A moment hierarchy for spins 1/2 on a fullerene cage of 12 pentagons and 3 hexagons

All 26 sites have spin s = 1/2. H = Σ J Sᵢ·Sⱼ over 39 bonds:
J = 1 on the path 1–2–…–26, 1–5, 1–9, 2–11, 3–13, 4–15, 6–16, 7–18, 8–20, 10–21, 12–23, 14–24, 17–25, 19–26, 22–26
It has 6.7×10⁷ states and 12 site symmetries. Enclose its ground-state energy E₀.

Bounds are rounded outwards (lower ones down, upper ones up). Gaps and percentages come from the printed bounds.

Luttinger–Tisza. As a matrix, J + diag(μ) ⪰ 0 for μ = 2.54 on {1,5,7,8,11,12,14,15,17,21,22,25}, 2.16 on {2,4,13,18,20,26}, 2.04 on {3,19} and 2.31 on {6,9,10,16,23,24}. Then H + ½Σ μSᵢ² is a sum of squares, and E₀ ≥ −½Σ μ s(s+1) = −½(12×2.54×0.75 + 6×2.16×0.75 + 2×2.04×0.75 + 6×2.31×0.75) ≥ −23.018. With s² instead, unentangled states have ⟨H⟩ ≥ −7.673.

Or split H into solvable pieces and their symmetry images, and add up the minima. S(A) sums the spins on the sites A:
  0.5 S₁·S(2,5,9) ≥ −0.5×(1/2)×(3/2 + 1) = −0.625 [12 images]
  0.5 S₂·S(1,3,11) ≥ −0.5×(1/2)×(3/2 + 1) = −0.625 [6 images]
  0.5 S₃·S(2,4,13) ≥ −0.5×(1/2)×(3/2 + 1) = −0.625; likewise S₁₉·S(18,20,26)
  0.5 S₆·S(5,7,16) ≥ −0.5×(1/2)×(3/2 + 1) = −0.625 [6 images]
Pairs in several pieces get their full J: 2×0.5 = 1 on 1–2, 1–5, 1–9, 2–3, 6–16 (and pairs equivalent by symmetry). So E₀ ≥ −12×0.625 − 6×0.625 − 2×0.625 − 6×0.625 = −16.25. Luttinger–Tisza's optimum would make 0.5 S₁·S(2,5,9) ≈ −0.95, below its minimum.

Singlets on 1–5, 2–11, 3–13, 4–15, 6–16, 7–18, 8–20, 9–10, 12–23, 14–24, 17–25, 19–26, 21–22 give E₀ ≤ −13×0.75 = −9.75.

Matrix-product states of spin 0 keeping 10, 30, 100 and 300 multiplets (12 s) certify E₀ ≤ −12.184, −12.385, −12.593 and −12.608. From below, minimize ⟨H⟩ over moments that obey ⟨O†O⟩ ≥ 0 for O in a growing span of operators, and two commutator conditions that any ground state meets. Quadratics are Sᵢ·Sⱼ, Sᵢ×Sⱼ and the symmetric traceless tensors SᵢᵃSⱼᵇ. Gaps are relative to the best trial energy, −12.608:
  the identity and the 26 spins, which is Luttinger–Tisza with the best μ (37 moments, <0.1 s): E₀ ≥ −22.963, gap 82%
  + quadratics on the 39 bonds (235 moments, 0.1 s): E₀ ≥ −14.582, gap 16%
  + quadratics on 117 pairs within distance 2 (1441 moments, 3 s): E₀ ≥ −14.040, gap 11%
  + ⟨[H, Sᵢ·Sⱼ×Sₖ]⟩ = 0 on connected sites (1441 moments, 3 s): E₀ ≥ −14.035, gap 11%
  + ⟨[O†, [H, O]]⟩ ≥ 0 on bonds (1441 moments, 3 s): E₀ ≥ −13.761, gap 9.1%
  + Sᵢ(Sⱼ·Sₖ) and Sᵢ·Sⱼ×Sₖ on connected sites (4573 moments, 28 s): E₀ ≥ −13.277, gap 5.3%
So −0.5107 ≤ E₀/26 ≤ −0.4849. Entanglement gains at least −7.673 + 12.608 = 4.935, and the enclosure's width, 0.669, is 14% of that.

The quadratics gain 8.923 in reaching −14.040. That bound falls to −14.228 (2% of the gain lost) without Sᵢ·Sⱼ, falls to −14.564 (6% of the gain lost) without Sᵢ×Sⱼ and falls to −14.044 (under 1% of the gain lost) without the tensors.

Uncertified mean ⟨Sᵢ·Sⱼ⟩ in the last relaxation (trial state in brackets), for 87 of the 325 pairs:
  distance 1: −0.308 (−0.265) on 12 pairs like 1–2, −0.346 (−0.339) on 6 pairs like 1–5, −0.405 (−0.424) on 12 pairs like 1–9, −0.338 (−0.332) on 6 pairs like 2–3, −0.207 (−0.103) on 3 pairs like 6–16
  distance 2: 0.054 (0.044) on 12 pairs like 1–3, 0.084 (0.078) on 12 pairs like 1–4
  distance 3: −0.137 (−0.167) on 6 pairs like 1–7
  distance 4: 0.015 (0.031) on 6 pairs like 1–14
  distance 5: −0.016 (−0.029) on 12 pairs like 1–24
The pieces' gap of 29% arises as the trial state's unrounded correlations give 0.5 S₁·S(2,5,9) ≈ −0.51 against −0.625, 0.5 S₂·S(1,3,11) ≈ −0.43 against −0.625, 0.5 S₃·S(2,4,13) ≈ −0.50 against −0.625 and 0.5 S₆·S(5,7,16) ≈ −0.48 against −0.625.

With ⟨H⟩ at most the trial energy, quadratics and commutators certify that in any ground state ⟨Sᵢ·Sⱼ⟩, averaged over the 3 pairs like 6–16, is in [−0.665, 0.189], which leaves its sign open. Likewise S(S+1) ≤ 16.5, so the total spin is at most 3.